Local energies of the spin-(1, ½) XXZ chain with a staggered field along x

Each cell n ∈ ℤ has spins aₙ and bₙ of lengths 1 and ½ (ħ = 1), and

H = Σₙ [aˣₙbˣₙ + aʸₙbʸₙ + bˣₙaˣₙ₊₁ + bʸₙaʸₙ₊₁ + 1.5 (aᶻₙbᶻₙ + bᶻₙaᶻₙ₊₁) + 0.5 aˣₙ − 0.5 bˣₙ].

Bound the ground-state energy per cell, e, by Barta's inequality with Jastrow functions.

Bounds are rounded outwards (lower ones down, upper ones and ⟨H⟩ up), but a fraction's decimal after ≈ is rounded to the nearest. Gaps come from the printed bounds.

Turning every aₙ by π about z leaves no positive off-diagonal element. The ground state is then nonnegative, so for any ψ > 0, e is an average of the local energy Hψ/ψ per cell over configurations, and at least its minimum. For spins of length s and z component m, put ψ = φ Π √binomial(2s, s + m). A step from m to m ± 1 then contributes s ∓ m in place of a square root. A pattern lists the sites in the order a₁, b₁, a₂, … and repeats. In patterns, +, 0 and − are m = 1, 0 and −1.

For φ = 1 the local energy is 0.75 on +↑, −4.25 on +↓, −1.75 on 0↑, −0.5 on +↑0↑ and −3 on +↓0↓, and a search of all patterns finds nothing lower than −4.25.

For φ = Πₙ u^((aᶻₙ)²), lowering aᶻₙ and raising bᶻₙ multiplies φ by u^(−2aᶻₙ + 1); lowering bᶻₙ and raising aᶻₙ₊₁, by u^(2aᶻₙ₊₁ + 1); lowering aᶻₙ, by u^(−2aᶻₙ + 1); lowering bᶻₙ, by 1 (with the values before the move).

pattern | local energy | at u = 9/5
+↑ | 1.25 − 0.5u⁻¹ | 0.9722
+↓ | −1.75 − 2.5u⁻¹ | −3.1389
0↑ | −0.25 − 1.5u | −2.9500
+↑+↓ | −0.25 − 1.5u⁻¹ | −1.0833
+↓0↓ | −1 − 1.25u⁻¹ − 0.75u | −3.0444

Each piece of the local energy depends on at most two consecutive spins, so a configuration is a path through overlapping words, and the lowest is a cycle. The table shows a few, including the lowest from a search of them all, the pattern +↓, so e ≥ −113/36 ≈ −3.1389.

For φ = Πₙ u^(2 (aᶻₙbᶻₙ + bᶻₙaᶻₙ₊₁)), lowering aᶻₙ and raising bᶻₙ multiplies φ by u^(−2bᶻₙ₋₁ + 2aᶻₙ + 2aᶻₙ₊₁ − 1); lowering bᶻₙ and raising aᶻₙ₊₁, by u^(−2aᶻₙ − 2aᶻₙ₊₁ + 2bᶻₙ₊₁ − 1); lowering aᶻₙ, by u^(−2bᶻₙ₋₁ − 2bᶻₙ); lowering bᶻₙ, by u^(−2aᶻₙ − 2aᶻₙ₊₁).

pattern | local energy | at u = 3/4
+↑ | 1.5 − 0.25u⁻⁴ − 0.5u⁻² | −0.1790
+↓ | −1.5 − 0.5u² − 2.25u⁴ | −2.4932
0↑ | −1.25 − 0.25(u⁻² + u²) | −1.8351
+↑+↓ | −0.5 − 0.125(u⁻⁴ + u⁴) − u² | −1.4971
+↑0↓ | −1.25 − 0.25u⁻⁴ − 0.125(u⁻² + u²) | −2.3327
+↑−↓ | −0.75 − u⁻² | −2.5278

With words of four spins, the search finds no cycle below the pattern +↑−↓, so e ≥ −91/36 ≈ −2.5278.

A matrix-product state of bond dimension 32 gives e ≤ −2.231. Each row below optimizes one factor for every product of z components of its type and of even degree. Distances count places in the order above. The factors printed above were simplified, so a row of the same type can do better. A gap is the distance to −2.231 as a fraction of |e| ≈ 2.231.

products | factors | e ≥ | gap | some lowest patterns | ⟨H⟩ in ψ | time
one site | 1 | −3.077 | 38% | 0↓, −↑ | −1.492 | 0.01 s
pairs, distance ≤ 1 | 3 | −2.511 | 13% | −↑, +↑−↓, +↓−↑ | −2.189 | 0.02 s
pairs, distance ≤ 2 | 5 | −2.380 | 6.7% | −↑, +↑−↓, +↓−↑ | −2.185 | 0.03 s
pairs, distance ≤ 3 | 7 | −2.367 | 6.1% | +↓, −↑, +↑−↓ | −2.214 | 0.03 s
pairs, distance ≤ 4 | 9 | −2.337 | 4.8% | +↓, −↑, 0↑0↓ | −2.210 | 0.2 s
degree ≤ 4, distance ≤ 2 | 9 | −2.323 | 4.1% | +↓, −↑, +↑−↓ | −2.220 | 0.06 s
degree ≤ 4, distance ≤ 3 | 19 | −2.283 | 2.3% | +↑, +↓, −↑ | −2.2297 | 0.2 s

So local energies and that state give −2.283 ≤ e ≤ −2.231. The lower bound comes from the optimized factors of the row “degree ≤ 4, distance ≤ 3”, by a separate certificate that is not printed. For comparison, locally translation-invariant density matrices on five spins give e ≥ −2.243 (0.2 s), a gap of 0.012, which is 4.3 times narrower than the 0.052 of local energies. Altogether, with those density matrices, −2.243 ≤ e ≤ −2.231.